Squares of differential operators for a position-dependent mass

(a) On the line, with p = −i d/dx, let H = 3px²p + p² + (1/2)x⁴ + 4x². Enclose E₀, the infimum of ⟨H⟩.
(b) As in (a), with H = 3px²p + p² + 2x⁴ + 4x².
(c) As in (a), with H = 3px²p + p² + 3x⁴ + 4x².

Bounds are rounded outwards (lower ones down, upper ones up). Gaps and percentages come from the rounded numbers as printed.

(a) H is real, so take ψ real. Products are reduced by parts: ∫fψψ′ = −½∫f′ψ².

The squares
  (1/2)‖x²ψ‖² = ⟨(1/2)x⁴⟩
  3‖xψ′‖² = ⟨3px²p⟩
  ‖ψ′ + 2xψ‖² = ⟨p² + 4x² − 2⟩
add up to ⟨H − 2⟩, so E₀ ≥ 2.

Mixing xψ′ into the squares does better:
  (1/2)‖x²ψ + (7/3)xψ′ + ψ‖² = ⟨(49/18)px²p + (1/2)x⁴ − (5/2)x² − 2/3⟩
  (5/18)‖xψ′ + (3/5)ψ‖² = ⟨(5/18)px²p − 1/15⟩
  ‖ψ′ + (5/2)xψ‖² = ⟨p² + (25/4)x² − 5/2⟩
  (1/4)‖xψ‖² = ⟨(1/4)x²⟩
These add up to ⟨H − 97/30⟩, so E₀ ≥ 97/30 > 3.23.

The state e^(−x²) has ⟨px²p⟩ = 3/4, ⟨p²⟩ = 1, ⟨x⁴⟩ = 3/16 and ⟨x²⟩ = 1/4, so E₀ ≤ 9/4 + 1 + 3/32 + 1 = 139/32 < 4.35.

So 3.23 ≤ E₀ ≤ 4.35, a gap of 44% of the height above the least value of H's Weyl symbol (2.54). Numerically (uncertified) E₀ ≈ 4.038. On the same scale the lower bounds 2.00 and 3.23 miss it by 80% and 32%, and the upper by 12%.

(b) The squares
  2‖x²ψ − (1/4)ψ‖² = ⟨2x⁴ − x² + 1/8⟩
  3‖xψ′‖² = ⟨3px²p⟩
  ‖ψ′ + (13/6)xψ‖² = ⟨p² + (169/36)x² − 13/6⟩
  (11/36)‖xψ‖² = ⟨(11/36)x²⟩
add up to ⟨H − 49/24⟩, so E₀ ≥ 49/24 > 2.04.

Mixing xψ′ into the squares does better:
  2‖x²ψ + (7/6)xψ′ + (1/2)ψ‖² = ⟨(49/18)px²p + 2x⁴ − 5x² − 2/3⟩
  (5/18)‖xψ′ + (3/5)ψ‖² = ⟨(5/18)px²p − 1/15⟩
  ‖ψ′ + 3xψ‖² = ⟨p² + 9x² − 3⟩
These add up to ⟨H − 56/15⟩, so E₀ ≥ 56/15 > 3.73.

The state e^(−3x²/2) has ⟨px²p⟩ = 3/4, ⟨p²⟩ = 3/2, ⟨x⁴⟩ = 1/12 and ⟨x²⟩ = 1/6, so E₀ ≤ 9/4 + 3/2 + 1/6 + 2/3 = 55/12 < 4.59.

So 3.73 ≤ E₀ ≤ 4.59, a gap of 30% of the height above the least value of H's Weyl symbol (2.82). Numerically (uncertified) E₀ ≈ 4.319. On the same scale the lower bounds 2.04 and 3.73 miss it by 81% and 21%, and the upper by 9.6%.

(c) The squares
  3‖x²ψ − (1/5)ψ‖² = ⟨3x⁴ − (6/5)x² + 3/25⟩
  3‖xψ′‖² = ⟨3px²p⟩
  ‖ψ′ + (11/5)xψ‖² = ⟨p² + (121/25)x² − 11/5⟩
  (9/25)‖xψ‖² = ⟨(9/25)x²⟩
add up to ⟨H − 52/25⟩, so E₀ ≥ 52/25 = 2.08.

Mixing xψ′ into the squares does better:
  3‖x²ψ + xψ′ + (1/3)ψ‖² = ⟨3px²p + 3x⁴ − 7x² − 2/3⟩
  ‖ψ′ + (13/4)xψ‖² = ⟨p² + (169/16)x² − 13/4⟩
  (7/16)‖xψ‖² = ⟨(7/16)x²⟩
These add up to ⟨H − 47/12⟩, so E₀ ≥ 47/12 > 3.91.

The state e^(−3x²/2) has ⟨px²p⟩ = 3/4, ⟨p²⟩ = 3/2, ⟨x⁴⟩ = 1/12 and ⟨x²⟩ = 1/6, so E₀ ≤ 9/4 + 3/2 + 1/4 + 2/3 = 14/3 < 4.67.

So 3.91 ≤ E₀ ≤ 4.67, a gap of 26% of the height above the least value of H's Weyl symbol (2.96). Numerically (uncertified) E₀ ≈ 4.456. On the same scale the lower bounds 2.08 and 3.91 miss it by 80% and 18%, and the upper by 7.2%.